Bounds on the spin states of a triangle of two-orbital ions with four electrons

The cluster has six orbitals and four electrons, with model parameters in eV:
- ions A, B and C: orbitals a and b at ε = 0, with b raised by 0.5; U = 5, J = 0.8
Each atom has Σ εᵢnᵢ + U Σ nᵢ↑nᵢ↓, plus Kanamori's (U − 5J/2)nᵢnⱼ − 2J Sᵢ·Sⱼ + J(c†ᵢ↑c†ᵢ↓cⱼ↓cⱼ↑ + h.c.) for each pair of its orbitals. The hopping −t Σσ (c†ᵢσ cⱼσ + h.c.) has t = 1.4 for A(a)–B(a), B(a)–C(a) and A(a)–C(a); t = 0.7 for A(b)–B(b), B(b)–C(b) and A(b)–C(b).

E(S) is this finite model's lowest energy with total spin S, measured from 3.1 eV, the rounded minimum without hopping. Which spin is lowest, and how much of the Hilbert space does a proof need?

Bounds are rounded outwards (lower ones down, upper ones up, after a tiny safety margin that can shift even round values). Unless stated otherwise, differences and percentages come from the printed numbers.

Write n(s) for an atom with n electrons and spin s. The atomic multiplets used below are
- A, B and C: 0(0) at 0; 1(1/2) at 0 and 0.5; 2(1) at 3.1; 2(0) at 4.557, 4.7 and 6.443; 3(1/2) at 11.5 and 12; 4(0) at 23

Sort the states of spin S into classes by the multiplet on each atom, merging classes that differ by a symmetry of the bond pattern. If a state's parts have lengths xₖ, then ⟨H⟩ ≥ Σ fₖxₖ² − 2Σ τₖₗxₖxₗ, where fₖ is class k's atomic energy and τₖₗ, for l < k, is the norm of the hopping between two classes. So this comparison matrix's lowest eigenvalue bounds E(S) from below. H also conserves the parity of the electron count in each of {A(a), B(a), C(a)} and {A(b), B(b), C(b)}, so each parity sector can have its own matrix, and E(S) is at least the least of their bounds. Numerically a lowest state lies in (even, even) for S = 0 and 1 and (odd, odd) for S = 2. There the matrix has 14 classes for S = 0, 10 classes for S = 1 and two classes for S = 2. Hopping within a class lowers f by the amount shown.

class | A B C | f | τ to earlier rows, S = 0 | τ to earlier rows, S = 1 | τ to earlier rows, S = 2 | x² at the bound, S = 0 | true weight
1 | 2(1) 1(1/2) 1(1/2) | 0 | no such state | no such state | 1.40 within | – | –
2 | 2(1) 1(1/2) 1(1/2) | 0.5 | 1.05 within | 1.65 within | no such state | 0.402 | 0.507
3 | 2(1) 1(1/2) 1(1/2) | 1 | no such state | no such state | 2.80 within | – | –
4 | 2(0) 1(1/2) 1(1/2) | 1.457 | 0.588 to 2, 1.07 within | 0.588 to 2, 2.14 within | no such state | 0.067 | 0.018
5 | 2(0) 1(1/2) 1(1/2) | 2.1 | 1.82 to 2, 0.339 to 4, 1.05 within | 1.44 to 2, 0.339 to 4, 1.05 within | no such state | 0.139 | 0.098
6 | 2(0) 1(1/2) 1(1/2) | 2.457 | 2.12 to 2, 1.22 to 5, 0.165 within | 2.12 to 2, 1.22 to 5, 0.329 within | no such state | 0.088 | 0.089
7 | 2(1) 2(1) 0(0) | 3.1 | 2.97 to 2 | 2.62 to 2 | no such state | 0.088 | 0.124
8 | 2(0) 1(1/2) 1(1/2) | 3.343 | 1.06 to 2, 1.19 to 4, 0.612 to 5, 0.329 within | 1.06 to 2, 1.19 to 4, 0.612 to 5, 0.658 within | no such state | 0.053 | 0.034
9 | 2(0) 1(1/2) 1(1/2) | 4.343 | 1.18 to 2, 0.679 to 5, 0.594 to 6, 0.535 within | 1.18 to 2, 0.679 to 5, 0.594 to 6, 1.07 within | no such state | 0.024 | 0.018
10 | 2(1) 2(0) 0(0) | 4.7 | no such state | 2.10 to 2, 2.10 to 5 | no such state | – | –
11 | 2(0) 2(0) 0(0) | 6.014 | 3.46 to 4, 0.960 to 6 | no such state | no such state | 0.017 | 0.009
12 | 2(0) 2(0) 0(0) | 6.3 | 2.97 to 5 | no such state | no such state | 0.016 | 0.014
13 | 2(0) 2(0) 0(0) | 7.9 | 1.36 to 4, 1.22 to 6, 2.45 to 8, 0.679 to 9 | no such state | no such state | 0.020 | 0.004
14 | 3(1/2) 1(1/2) 0(0) | 11.5 + 0.5 − 3.1 = 8.9 | 1.71 to 2, 0.990 to 5, 0.866 to 6, 2.42 to 7, 0.480 to 9, 0.594 to 11, 1.40 to 12, 0.990 to 13, 0.700 within | 1.71 to 2, 0.990 to 5, 0.866 to 6, 1.98 to 7, 0.480 to 9, 1.98 to 10, 0.700 within | no such state | 0.046 | 0.053
15 | 3(1/2) 1(1/2) 0(0) | 12 − 3.1 = 8.9 | 0.857 to 2, 0.960 to 4, 0.495 to 5, 1.21 to 7, 1.73 to 8, 1.19 to 11, 0.700 to 12, 1.98 to 13, 1.40 within | 0.857 to 2, 0.960 to 4, 0.495 to 5, 0.990 to 7, 1.73 to 8, 0.990 to 10, 1.40 within | no such state | 0.034 | 0.027
16 | 2(0) 2(0) 0(0) | 9.786 | 1.92 to 8, 1.73 to 9, 0.594 to 14, 1.19 to 15 | no such state | no such state | 0.005 | 0.004
17 | 4(0) 0(0) 0(0) | 19.9 | 1.40 to 14, 2.80 to 15 | no such state | no such state | 0.001 | 0.001

With their entries unrounded, the matrices' lowest eigenvalues are at least −5.744, −5.799 and −1.801. Next, keep all states below a cut in f. Alone they give an upper bound. Keeping their coupling to the rest, whose own block is replaced by floors from its comparison matrix, gives a lower bound. For S = 0 the cuts keep 9, 36, 51 and 102 of 105 states. The last row is a verified diagonalization, and the others took 0.7 s in all.

method | E(0) | E(1) | E(2)
classes by charge alone | ≥ −6.190 | ≥ −5.214 | ≥ −3.201
classes by multiplet | ≥ −5.744 | ≥ −5.799 | ≥ −3.038
classes by multiplet and parity | ≥ −5.744 | ≥ −5.799 | ≥ −3.038
cut at 1 eV | [−5.744, −0.549] | [−5.339, −1.147] | [−1.801, −1.599]
cut at 3 eV | [−5.586, −2.489] | [−3.989, −2.288] | [−1.801, −1.799]
cut at 6 eV | [−5.252, −3.835] | [−3.844, −3.184] | [−1.801, −1.799]
cut at 10 eV | [−5.064, −5.039] | [−3.819, −3.818] | [−1.801, −1.799]
all states | [−5.0634, −5.0633] | [−3.8182, −3.8181] | [−1.8001, −1.7999]

For S = 0 the multiplet bound in the sector shown misses the last row's upper end by 0.6807 eV, or 13% of |E(0)|, which measures the gain from hopping. Making the true state's couplings between classes all negative accounts for 15% of the unrounded slack; that part is interference around loops of classes. Finer classes needn't help: for S = 1, splitting the charge classes by multiplet lowers the bound. The ground state is a singlet, and the triplet is 1245.1 to 1245.3 meV higher. Given its upper bound, the rows down to the cut at 3 eV already exclude the other spins shown. Comparing the bounds by multiplet and parity with each other would wrongly favour S = 1.

With every hopping scaled, the bound by multiplet and parity and a numerical eigenvector give these brackets.

factor | E(0) | E(1) | E(2) | width/|E(0)|
0.25 | [−0.416, −0.342] | [−0.610, −0.443] | [−0.35001, −0.34999] | 22%
0.5 | [−1.880, −1.651] | [−2.036, −1.217] | [−1.078, −0.699] | 14%
1.5 | [−10.000, −8.835] | [−9.810, −6.695] | [−5.077, −3.199] | 13%
2 | [−14.418, −12.766] | [−13.911, −9.680] | [−7.144, −4.599] | 13%